Weighted clusters for the spin-1/2 XXZ model on a modulated diamond lattice, J = (1, 0.3), Δ = 0.5

Spins 1/2 sit on an infinite diamond lattice with a periodic pattern of couplings. Its 3D cell has four sites (A1, A2, B, C), and B(0,1,0) is B shifted by (0,1,0) cells. Each cell's eight bonds form two symmetry classes:
class 1, J₁ = 1: A1–B, A1–B(0,1,0), A2–B, A2–B(1,0,0) (making sheets)
class 2, J₂ = 0.3: A1–C, A1–C(−1,0,0), A2–C(0,0,−1), A2–C(0,−1,−1) (making sheets)
H = Σ J (SˣᵢSˣⱼ + SʸᵢSʸⱼ + Δ SᶻᵢSᶻⱼ) counts each bond once, with Δ = 0.5 and ħ = 1. Bound the ground-state energy per site, e.

Bounds are rounded outwards (lower ones down, upper ones up). Unless stated otherwise, gaps and percentages come from the printed numbers.

Let t₁, t₂ be the means of ⟨SˣSˣ + SʸSʸ⟩ over each class and z₁, z₂ those of ⟨SᶻSᶻ⟩ over each class. Then e = t₁ + 0.3 t₂ + 0.5 z₁ + 0.15 z₂. One bond splits by its total Sᶻ, with levels −0.625, 0.375, 0.125 in class 1; −0.1875, 0.1125, 0.0375 in class 2. Term by term, e ≥ −0.625 − 0.1875 = −0.8125.

Any state bounds e from above. These repeat a unit along the given cell vectors, perhaps with commuting or disjoint gates on top, so that interval arithmetic can evaluate them on the infinite lattice.
optimized unit | repeated by | e ≤
four unentangled spins | (1,0,0) (0,1,0) (0,0,1) | −0.325 + 10⁻⁶
four spins with 8 commuting gates exp(−iθSᶻSᶻ), one a bond, in local axes | (1,0,0) (0,1,0) (0,0,1) | −0.3862
one 16-site cluster | (2,0,0) (1,−2,0) (0,0,1) | −0.3721
one 16-site cluster joined by four 4-site gates | (2,0,0) (1,−2,0) (0,0,1) | −0.3872

For Anderson's cluster bound, spread one cell's total couplings, 4 for t₁, 1.2 for t₂, 2 for z₁ and 0.6 for z₂, over the matching terms in a cluster, to make an operator W. Averaged over its symmetry copies, ⟨W⟩ = 4e in the ground state, so e ≥ λ/4 for its lowest eigenvalue λ. The weights can be tuned, and other terms added with weights that cancel over equivalent places, since neither changes that average. These are six of 50 clusters tried with tuned weights, each the best trade-off of bound and simplicity in its size range, except IV, picked as a weaker contrast:
I, A1 with its four neighbours and one further site: A1, B, B(0,1,0), C, C(−1,0,0), A1(0,−1,0)
II, A1 with its four neighbours and three further sites: A1, B, B(0,1,0), C, C(−1,0,0), A1(0,−1,0), A2, A2(−1,0,0)
III, a class-1 bond with its six neighbours and two further sites: A1, B, A1(0,−1,0), B(0,1,0), A2, A2(−1,0,0), C, C(−1,0,0), A2(0,1,0), A2(−1,1,0)
IV, a hexagon with three of its twelve neighbours and one further site: A1, B, A1(0,−1,0), C(0,−1,0), A2(0,0,1), C, B(0,0,1), C(−1,0,0), C(−1,−1,0), A2(−1,0,1)
V, A1 with its four neighbours and six further sites: A1, B, B(0,1,0), C, C(−1,0,0), A1(0,1,0), A1(0,−1,0), A2, A2(−1,0,0), A2(0,1,0), A2(−1,1,0)
VI, A1 with its four neighbours and eight further sites: A1, B, B(0,1,0), C, C(−1,0,0), A1(0,1,0), A1(0,−1,0), A1(1,0,0), A1(−1,0,0), A2, A2(−1,0,0), A2(0,1,0), A2(−1,1,0)

The table has certified lower bounds on e, with the number of free weights in brackets. The gap is from a row's best bound to the best trial state's energy, relative to that energy's magnitude, 0.3872.
cluster | sites | bonds by class | equal weights | tuned weights | added pair terms | added four-site terms | gap | seconds
I | 6 | 3+2 | −0.4965 | −0.4630 (4) | −0.4628 (6) | −0.4628 (17) | 20% | 0.3
II | 8 | 5+2 | −0.4384 | −0.4240 (6) | −0.4236 (12) | −0.4236 (42) | 9.4% | 0.5
III | 10 | 7+2 | −0.4464 | −0.4197 (8) | −0.4152 (24) | not run | 7.2% | 1
IV | 10 | 4+8 | −0.4967 | none free | none free | none free | 28% | 0.2
V | 11 | 8+2 | −0.4363 | −0.4147 (4) | −0.4098 (8) | not run | 5.8% | 0.9
VI | 13 | 8+4 | −0.4444 | −0.4124 (6) | −0.4071 (20) | not run | 5.1% | 3
On VI, tuned weights close 56% of the gap from −0.4444 and added pair terms 9.3%. The 8 sites of II beat the 10 of IV by 0.0731.

Number the sites of V from 1 to 11. Each row's terms share its weight evenly.
for | terms | equal weight | mean in a ground state of that W | tuned weight
t₁ | 1–2, 1–3 | 1 | −0.183 | 2.6
t₁ | 2–7, 3–6 | 1 | −0.317 | 0.5
t₁ | 2–8, 2–9, 3–10, 3–11 | 2 | −0.317 | 0.9
t₂ | 1–4, 1–5 | 1.2 | −0.335 | 1.2
z₁ | 1–2, 1–3 | 0.5 | −0.035 | 0.2
z₁ | 2–7, 3–6 | 0.5 | −0.083 | 0.6
z₁ | 2–8, 2–9, 3–10, 3–11 | 1 | −0.083 | 1.2
z₂ | 1–4, 1–5 | 0.6 | −0.114 | 0.6
Equal weights let t₁ be −0.317 on 2–8 but −0.183 on the equivalent 1–2. Tuning gives these two terms the weights 0.23 and 1.3, and both means become −0.282 in a mixture of the tuned W's lowest states. For total Sᶻ = 1/2, 3/2, 5/2, 7/2, 9/2, W's lowest levels are −1.6589, −1.6421, −1.5855, −1.3868, −0.8040, and no other sector goes below the least of them. With these rounded weights, interval Cholesky factorization proves W ≥ −1.6589, so e ≥ −0.4148. The table's −0.4147 comes from a separate certificate, with the weights tuned to seven decimals.

That optimum still tells apart operators that the lattice makes equivalent. Added terms equalize the sets (a), (b) and (c) in turn, each the best of up to four tried, using three of the four further free weights.
set | added terms | mean just before its turn | weight
(a) | SˣSˣ + SʸSʸ on 1–8, 1–9, 1–10, 1–11 | 0.215 | −0.68
(a) | SˣSˣ + SʸSʸ on 6–10, 6–11, 7–8, 7–9 | 0.241 | 0.68
(b) | Sᶻ₁Sᶻ₈, Sᶻ₁Sᶻ₉, Sᶻ₁Sᶻ₁₀, Sᶻ₁Sᶻ₁₁ | 0.005 | −0.33
(b) | Sᶻ₆Sᶻ₁₀, Sᶻ₆Sᶻ₁₁, Sᶻ₇Sᶻ₈, Sᶻ₇Sᶻ₉ | 0.022 | 0.33
(c) | SˣSˣ + SʸSʸ on 1–6, 1–7 | 0.217 | −0.34
(c) | SˣSˣ + SʸSʸ on 8–9, 10–11 | 0.240 | 0.34
The eight earlier weights are now 1.92, 0.55, 1.53, 1.2, 1.09, 0.56, 0.35, 0.6. With this rounding, W ≥ −1.6436, so e ≥ −0.4109, a gain of 0.0039. With unrounded weights, the three steps bring 56%, 20% and 24% of the gain. The table's −0.4098 comes from a separate certificate, with all eight free weights tuned to seven decimals.

The best lower bound is the table's entry for VI with added pair terms, whose certificate isn't printed. So −0.4071 ≤ e ≤ −0.3872, which is 0.0622 to 0.0821 below the unentangled state's −0.325. Quantum Monte Carlo on 1536 sites at temperature 1/40 gives an uncertified −0.3913 ± 0.0001, 79% of the way from the lower bound to the upper.
uncertified mean | optimum of cluster VI | best trial state | difference × coefficient in e
t₁ | −0.2819 | −0.2768 | 0.0051
t₂ | −0.2769 | −0.2454 | 0.0095
z₁ | −0.0683 | −0.0667 | 0.0008
z₂ | −0.0530 | −0.0234 | 0.0044
The last column adds up to 0.0198, which differs from cluster VI's gap of 0.0199 owing to rounding.

Retuning cluster V, without added terms, at other values of Δ gives these bounds, beside its uncertified means:
Δ | e ≥ | t₁ | t₂ | z₁ | z₂
−0.1 | −0.3682 | −0.29 | −0.29 | −0.05 | −0.05
0.1 | −0.3819 | −0.29 | −0.29 | −0.06 | −0.05
0.3 | −0.3973 | −0.29 | −0.29 | −0.06 | −0.06
0.7 | −0.4343 | −0.28 | −0.28 | −0.08 | −0.08
0.9 | −0.4575 | −0.26 | −0.26 | −0.10 | −0.10
1.3 | −0.5306 | −0.18 | −0.17 | −0.17 | −0.18
Used as a trial state at another Δ, the original ground state has energy e + (z₁ + 0.3 z₂)(Δ − 0.5), which can't be below that row's bound. Since e ≤ −0.3872, Δ = 0.9 gives z₁ + 0.3 z₂ ≥ (−0.4575 + 0.3872)/0.4 ≥ −0.176 and Δ = −0.1 gives z₁ + 0.3 z₂ ≤ (−0.3682 + 0.3872)/(−0.6) ≤ −0.031.